32 electrons in a three-dimensional parabolic dot

N = 32 electrons have H = Σ½(pᵢ² + rᵢ²) + ΣV(rᵢⱼ) on ℝ³, in oscillator units, with V = 2/r for each of 496 pair distances r. This is Hooke's atom with ω = 1/4 in atomic units. E is the ground-state energy.

Bounds are rounded outwards (lower ones down, upper ones up). Gaps come from the printed numbers.

Filling shells gives 2 × 1.5 + 6 × 2.5 + 12 × 3.5 + 12 × 4.5 = 114 for V = 0, of which 112.5 is internal. Keeping fractions x of the internal kinetic energy and y of the trap leaves 112.5√(xy).

Tangent: convexity in r² gives 1/r ≥ 3/(2 × 4.25) − r²/(2 × 4.25³). Over 496 pairs that uses 32 × 2/4.25³ = 0.83371 of the trap, so E ≥ 1.5 + 112.5√0.16629 + 1488/4.25, at least 397.49.

Pairs: give them 0.4 of the kinetic energy and 0.91 of the trap, as 0.8p²/32 + 0.91r²/64 + 2/r each. Its levels are certified to be at least 0.7597 if even and 0.7627 if odd, and the Young diagram [2¹⁶] allows the most even pairs, (496 − 224)/2 = 136. So E ≥ 1.5 + 112.5√(0.6 × 0.09) + 136 × 0.7597 + 360 × 0.7627 ≥ 405.53. Giving them everything, as Hall and Post do, yields 403.61.

Onsager: centre a countercharge 32 on the centre of mass, ρ = 0, filling a ball of radius 4.2. Its potential is at least 48(1 − ρ²/52.92)/4.2, and its self-energy is 614.4/4.2. Spreading each electron in a ball of radius 4.2/∛32 costs at most 0.9∛32/4.2. As field energy is positive, ΣV + 0.863838 × ½Σρᵢ² ≥ 2 × (219.4286 − 21.7701) up to rounding, so E ≥ 1.5 + 112.5√0.136162 + 395.3170, at least 438.32.

From above, average the C(20, 12) determinants of least quanta at internal frequency Ω. By relative quanta q, with 1/r in units of √(Ω/2π):
q | pairs | ⟨1/r⟩ | product
0 | 3043/76 | 2 | 80.079
1 | 13779/76 | 4/3 | 241.737
2 | 4713/76 | 7/6 | 72.349
3 | 5445/38 | 1 | 143.289
4 | 2205/76 | 11/12 | 26.595
5 | 2835/76 | 5/6 | 31.086
6 | 231/76 | 25/32 | 2.375
The sum is 597.510, so the energy is 1.5 + 56.25(Ω + 1/Ω) + 476.744√Ω, and Ω = 0.35 gives E ≤ 463.95.

Relative to the shift 463.95 − 114, the gaps are 19% for the tangent, 17% for pairs and 7.3% for Onsager, so 438.32 ≤ E ≤ 463.95.

For other N:
N | free | tangent point | tangent bound | radius | Onsager | Ω | upper
16 | 46 | 3.5 | 126.76 | 3.45 | 134.93 | 0.43 | 146.04
31 | 109.5 | 4.2 | 377.26 | 4.15 | 415.40 | 0.35 | 440.15
33 | 118.5 | 4.3 | 418.09 | 4.25 | 461.70 | 0.35 | 488.26
64 | 282 | 5.25 | 1248.79 | 5.2 | 1414.72 | 0.28 | 1472.12